A particle in a polyiamond of 23 triangles

·· ▼A ▲B ▼C ·· ·· ▲D
·· ▲E ▼F ▲G ▼H ▲I ▼J
▲K ▼L ▲M ▼N ▲O ▼P ··
▼Q ·· ▼R ▲S ▼T ▲U ··
·· ·· ·· ▼V ·· ▼W ··

These equilateral triangles of side 1 are joined along their common edges. Bound the lowest eigenvalue λ₁ of the continuum −∇² with hard walls. Then enclose the next levels.

Bounds are rounded outwards (lower ones down, upper ones up), and the tabulated levels μ are rounded down. Gaps and ratios come from the printed bounds.

The area is 23√3/4, so Faber–Krahn gives λ₁ ≥ 1.824. Along the three lattice directions, chord lengths ℓ are at most (5, 4, 3) in F and O; (5, 3, 3) in G and N; (4, 3, 3) in E and L. Each chord costs at least π²/ℓ², |∇ψ|² is 2/3 of the three squared derivatives' sum, and no triangle, listed or not, has a smaller Σ1/ℓ² than the first, so λ₁ ≥ (2π²/3)(1/25 + 1/16 + 1/9) ≥ 1.405.

Crouzeix–Raviart functions are linear on each triangle and match only at edge midpoints. Their lowest level μ obeys μu = 16u − 4s, where s sums u over the other edges of an edge's two triangles. By Collatz–Wielandt, the largest s/u for any positive u on the 25 inner edges bounds μ from below:

edge | u | s | s/u ≤
AB | 21 | 21 + 50 = 71 | 3.381
BC | 21 | 21 + 50 = 71 | 3.381
BF | 50 | 21 + 21 + 51 + 76 = 169 | 3.380
DJ | 7 | 23 | 3.286
EF | 51 | 50 + 48 + 76 = 174 | 3.412
EL | 48 | 51 + 39 + 73 = 163 | 3.396
FG | 76 | 50 + 51 + 61 + 97 = 259 | 3.408
GH | 61 | 76 + 97 + 35 = 208 | 3.410
GN | 97 | 76 + 61 + 97 + 97 = 331 | 3.413
HI | 35 | 61 + 23 + 35 = 119 | 3.400
IJ | 23 | 7 + 35 + 35 = 77 | 3.348
IP | 35 | 35 + 23 + 61 = 119 | 3.400
KL | 39 | 48 + 12 + 73 = 133 | 3.411
KQ | 12 | 39 | 3.250
LM | 73 | 48 + 39 + 97 + 63 = 247 | 3.384
MN | 97 | 97 + 73 + 63 + 97 = 330 | 3.403
MR | 63 | 73 + 97 + 44 = 214 | 3.397
NO | 97 | 97 + 97 + 61 + 76 = 331 | 3.413
OP | 61 | 35 + 97 + 76 = 208 | 3.410
OT | 76 | 97 + 61 + 57 + 43 = 258 | 3.395
RS | 44 | 63 + 57 + 30 = 150 | 3.410
ST | 57 | 76 + 44 + 30 + 43 = 193 | 3.386
SV | 30 | 44 + 57 = 101 | 3.367
TU | 43 | 76 + 57 + 13 = 146 | 3.396
UW | 13 | 43 | 3.308

So μ ≥ 16 − 4×331/97 = 228/97, from GN and NO. Liu's bound 1/λ₁ ≤ 1/μ + (0.1893h)² allows for what such functions miss on triangles of side h. With h = 1 it gives λ₁ ≥ 2.167. From above, take a continuous piecewise linear ψ with these values on the lattice with h = 1/2, where dots lie on the wall:

     ·   ·   ·   ·   ·       ·
       ·   1   1   ·       ·   ·
         ·   5   ·   ·   ·   1   ·
       ·   9  13  12   8   3   ·
     ·   9  17  20  16   8   ·
   ·   5  13  20  20  12   ·
 ·   1   ·  12  17  13   ·
   ·   ·   ·   9  10   5   ·
     ·       ·   4   ·   1   ·
               ·   ·   ·   ·
                 ·       ·

With Σψ² = 3549 and Σψψ′ = 8686 over neighbouring pairs, λ₁ ≤ 32(10647 − 8686)/(10647 + 8686) ≤ 3.246. On finer meshes, the same two methods give:

h | edges | μ | lower | upper | gap/upper | time
1/2 | 119 | 2.720 | 2.655 | 3.241 | 18% | 10 ms
1/4 | 514 | 2.8447 | 2.826 | 3.030 | 6.7% | 20 ms
1/8 | 2132 | 2.8928 | 2.888 | 2.963 | 2.5% | 60 ms
1/16 | 8680 | 2.9118 | 2.910 | 2.940 | 1.0% | 0.8 s (also bounding λ₂ to λ₉)

The finest mesh also proves λ₂ ≥ ρ = 6.42. For a normalized trial state u of energy Λ < ρ and a field σ with div σ = −Λu, let η² = ∫|σ − ∇u|². Lehmann–Goerisch gives 1/λ₁ ≤ 1/Λ + ρη²/(Λ²(ρ − Λ)).

degree | triangles | η² | lower | upper Λ | gap/upper | time
2 | 92 | 0.051 | 2.869 | 2.9612 | 3.1% | 10 ms
4 | 92 | 0.013 | 2.909 | 2.933 | 0.82% | 10 ms
2 | 212, graded | 0.0078 | 2.917 | 2.932 | 0.51% | 10 ms
4 | 332, graded | 6.1×10⁻⁵ | 2.92483 | 2.924952 | 0.0042% | 40 ms

With λ₆ ≥ 13.4 and five trial states of degree 4, the matrix form of the same bound gives:

level | Liu, h = 1/16 | lower | upper | upper over λ₁'s
2 | 6.428 | 6.47158 | 6.47225 | 2.21
3 | 7.217 | 7.24673 | 7.24715 | 2.48
4 | 9.987 | 10.0818 | 10.0851 | 3.45
5 | 12.13 | 12.2026 | 12.2069 | 4.17